Slicing a valley into transverse oscillators

(a) A particle in two dimensions has H = −∇² + V with V = x⁴ + 2x + (2x² + 1/2)²y² (ħ²/2m = 1). E₀ is its lowest energy. Bound E₀ from below by solving for y at fixed x, and from above by a trial state.
(b) As in (a), with V = x⁴ + 2x + (2x² + 4)²y².

Bounds are rounded outwards (lower ones down, upper ones up). Gaps and percentages come from the rounded numbers as printed.

(a) At fixed x the y oscillator has energy at least 2x² + 1/2. So E₀ is at least the lowest level of a particle on the line, for which now V = x⁴ + 2x² + 2x + 1/2. For real W(x), integrating ‖ψ′ + Wψ‖² by parts gives H = A†A + U, with A = d/dx + W and U = V + W′ − W². As A†A ≥ 0, E₀ ≥ inf U, and a number lies under U if the difference can be written with no negative term.

With W = ax, U = x⁴ + (2 − a²)x² + 2x + a + 1/2, and inf U is largest near a = 1.16. For W = x,
  W′ = 1 and W² = x²
  U = x⁴ + x² + 2x + 3/2
  U − 3/4 = x⁴ + x² + 2x + 3/4 = (x + 1/2)²[(x − 1/2)² + 1/2] + (x + 3/4)² ≥ 0
so E₀ ≥ 3/4 = 0.75.

With W = bx + a, U = x⁴ + (2 − b²)x² + (2 − 2ab)x − a² + b + 1/2, and inf U is largest near a = 0.593 and b = 1.69. For W = 8x/5 + 3/5,
  W′ = 8/5 and W² = 64x²/25 + 48x/25 + 9/25
  U = x⁴ − 14x²/25 + 2x/25 + 87/50
  U − 8/5 = x⁴ − 14x²/25 + 2x/25 + 7/50 = (x² − 3/10)² + (1/25)(x + 1)² + 1/100 ≥ 0
so E₀ ≥ 8/5 = 1.6.

With W = kx² + bx + a, U = (1 − k²)x⁴ − 2bkx³ + (−2ak − b² + 2)x² + (−2ab + 2k + 2)x − a² + b + 1/2, and inf U is largest near a = 0.513, b = 1.57 and k = −0.299. For W = −x²/3 + 3x/2 + 1/2,
  W′ = 3/2 − 2x/3 and W² = x⁴/9 − x³ + 23x²/12 + 3x/2 + 1/4
  U = 8x⁴/9 + x³ + x²/12 − x/6 + 7/4
  U − 69/40 = 8x⁴/9 + x³ + x²/12 − x/6 + 1/40 = (8/9)(x² + 9x/16 − 1/6)² + 85x²/864 + 1/3240 ≥ 0
so E₀ ≥ 69/40 > 1.72.

Upper bound, in the plane. Under ψ², let x and y be independent Gaussians with variances α and β, and means x₀ and 0. The Gaussian has ⟨H⟩ = 1/(4α) + 1/(4β) + x₀⁴ + 6x₀²α + 3α² + 2x₀ + β(4x₀⁴ + 24x₀²α + 2x₀² + 12α² + 2α + 1/4), and α = 1/5, β = 2/5 and x₀ = −1/5 give E₀ ≤ 5/4 + 5/8 − 144/625 + 3521/6250 = 55199/25000 < 2.21.

So 1.72 ≤ E₀ ≤ 2.21, a gap of 15% of the zero-point energy (3.21). Numerically (uncertified) E₀ ≈ 2.017. On the same scale the lower bounds 0.75, 1.60 and 1.72 miss it by 39%, 13% and 9.3%, and the upper by 6.0%. The problem on the line has its level near 1.896, so slicing causes 41% of the best lower bound's miss.

(b) At fixed x the y oscillator has energy at least 2x² + 4. So E₀ is at least the lowest level of a particle on the line, for which now V = x⁴ + 2x² + 2x + 4.

With W = ax, U = x⁴ + (2 − a²)x² + 2x + a + 4, and inf U is largest near a = 1.16. For W = x,
  W′ = 1 and W² = x²
  U = x⁴ + x² + 2x + 5
  U − 17/4 = x⁴ + x² + 2x + 3/4 = (x + 1/2)²[(x − 1/2)² + 1/2] + (x + 3/4)² ≥ 0
so E₀ ≥ 17/4 = 4.25.

With W = bx + a, U = x⁴ + (2 − b²)x² + (2 − 2ab)x − a² + b + 4, and inf U is largest near a = 0.593 and b = 1.69. For W = 5x/3 + 7/12,
  W′ = 5/3 and W² = 25x²/9 + 35x/18 + 49/144
  U = x⁴ − 7x²/9 + x/18 + 767/144
  U − 41/8 = x⁴ − 7x²/9 + x/18 + 29/144 = (x² − 5/12)² + (1/36)(x + 1)² + x²/36 ≥ 0
so E₀ ≥ 41/8 = 5.125.

With W = kx² + bx + a, U = (1 − k²)x⁴ − 2bkx³ + (−2ak − b² + 2)x² + (−2ab + 2k + 2)x − a² + b + 4, and inf U is largest near a = 0.513, b = 1.57 and k = −0.299. For W = −3x²/8 + 25x/16 + 1/2,
  W′ = 25/16 − 3x/4 and W² = 9x⁴/64 − 75x³/64 + 529x²/256 + 25x/16 + 1/4
  U = 55x⁴/64 + 75x³/64 − 17x²/256 − 5x/16 + 85/16
  U − 209/40 = (55/64)(x² + 15x/22 − 3/10)² + (35/704)(x + 11/28)² + 89/35840 ≥ 0
so E₀ ≥ 209/40 = 5.225.

Upper bound, in the plane. The Gaussian has ⟨H⟩ = 1/(4α) + 1/(4β) + x₀⁴ + 6x₀²α + 3α² + 2x₀ + β(4x₀⁴ + 24x₀²α + 16x₀² + 12α² + 16α + 16), and α = 1/4, β = 1/10 and x₀ = −1/4 give E₀ ≤ 1 + 5/2 − 55/256 + 1417/640 = 7039/1280 < 5.500.

So 5.225 ≤ E₀ ≤ 5.500, a gap of 4.2% of the zero-point energy (6.60). Numerically (uncertified) E₀ ≈ 5.4126. On the same scale the lower bounds 4.250, 5.125 and 5.225 miss it by 18%, 4.4% and 2.8%, and the upper by 1.3%. The problem on the line has its level near 5.3956, so slicing causes 9.1% of the best lower bound's miss.